Two unequal rooms joined by two doors

The hard box 0 < x < 24, 0 < y < 10 has a thin hard wall at x = 13, open for 1 < y < 2 and 5 < y < 9. Bound the lowest levels of the continuum −∇².

Bounds, including those on the lowest level's shift, are rounded outwards (lower ones down, upper ones up). Gaps, percentages and the shift come from the printed numbers.

Without the wall, the first levels are 169π²/14400 = 0.1158 and 61π²/3600 = 0.1672. With the doors shut, the first is 269π²/16900 = 0.1570961. At energy E, the mode sin qy with q = mπ/10 has κ = √(q² − E), and with unit value at the wall and zero at both ends, its slope drops there by D = κ(coth 13κ + coth 11κ).

Weinstein's method lowers the levels by relaxing ψ = 0 on the wall to the single condition ∫gψ dy = 0. Take g = 2 on (0.75, 1), 2 on (2, 2.25), 3 on (2.25, 4.75), 12 on (4.75, 5), 6 on (9, 9.25) and 1 on (9.25, 10), so that G = ∫g sin qy dy = [2 cos(3q/4) − 2 cos(q) + 2 cos(2q) + cos(9q/4) + 9 cos(19q/4) − 12 cos(5q) + 6 cos(9q) − 5 cos(37q/4) − cos(10q)]/q. At E = 0.151:

m | κ | D | G | G²/D ≤
1 | 0.2287i | −1.661 | 10.449 | −65.73
2 | 0.49375 | 0.9875 | 5.4882 | 30.51
3 | 0.8586 | 1.717 | −1.720 | 1.73
4 | 1.195 | 2.390 | −5.998 | 15.06
5 | 1.522 | 3.044 | 2.673 | 2.35
6 | 1.8445 | 3.689 | −0.423 | 0.05
7 | 2.1645 | 4.329 | 0.030 | 0.01
8 | 2.483 | 4.966 | −2.626 | 1.39
9 | 2.8006 | 5.601 | 4.743 | 4.02
10 | 3.1175 | 6.235 | 1.739 | 0.49

The later terms add at most 7.81, for a total of at most −2.31. A negative total means that the constraint removes the one level below E, so λ₁ ≥ 0.151. From above, let ψ solve −∇²ψ = Eψ in each room. Across the doors it is piecewise linear, with 0 at the ends and 1 at 1.5, 5 at 5.5, 6 at 7 and 3 at 8.5. Its transform is F = [−2 sin(q) + 4 sin(3q/2) − 2 sin(2q) − 10 sin(5q) + 28/3 sin(11q/2) + 8/3 sin(7q) + 4 sin(17q/2) − 6 sin(9q)]/q². At E = 0.153:

m | κ | D | F | F²D ≤
1 | 0.233032i | −2.426 | 13.780 | −460.6
2 | 0.49172 | 0.9835 | −12.592 | 156.0
3 | 0.8575 | 1.715 | 2.291 | 9.1
4 | 1.194 | 2.388 | 6.131 | 89.8
5 | 1.5213 | 3.043 | −3.409 | 35.4
6 | 1.844 | 3.688 | −0.282 | 0.3
7 | 2.164 | 4.328 | 0.158 | 0.2
8 | 2.4826 | 4.965 | 1.677 | 14.0
9 | 2.800 | 5.600 | −1.852 | 19.3
10 | 3.117 | 6.234 | −0.946 | 5.6

The later terms add at most 51.2, for a total of at most −79.7. This has the sign of ∫|∇ψ|² − Eψ², so λ₁ ≤ 0.153. With several functions of each kind the sums become matrices, whose negative eigenvalues count the levels. The first row below starts afresh, with a constant g on each piece of wall and a single hat function in each door, and later rows subdivide these, most finely near the wall's tips.

functions g, ψ | λ₁ | λ₂ | λ₃ | λ₄ | λ₁'s gap/shift | time
3, 2 | 0.1495 to 0.1535 | 0.1731 to 0.1759 | 0.298 to 0.316 | 0.384 to 0.400 | 73% | 0.1 s
12, 8 | 0.15136 to 0.15189 | 0.1742 to 0.1746 | 0.3069 to 0.3091 | 0.3915 to 0.3935 | 9.6% | 0.2 s
24, 18 | 0.15152 to 0.15165 | 0.1743 to 0.1745 | 0.3076 to 0.3081 | 0.3921 to 0.3926 | 2.4% | 0.3 s
50, 38 | 0.151574 to 0.151588 | 0.1743 to 0.1744 | 0.3078 to 0.3079 | 0.3922 to 0.3924 | 0.25% | 0.7 s

The shift of λ₁ from the shut room is 0.005508 to 0.005523, and the table divides by the first. That is 13% of what removing the wall would give, with 50% of it open.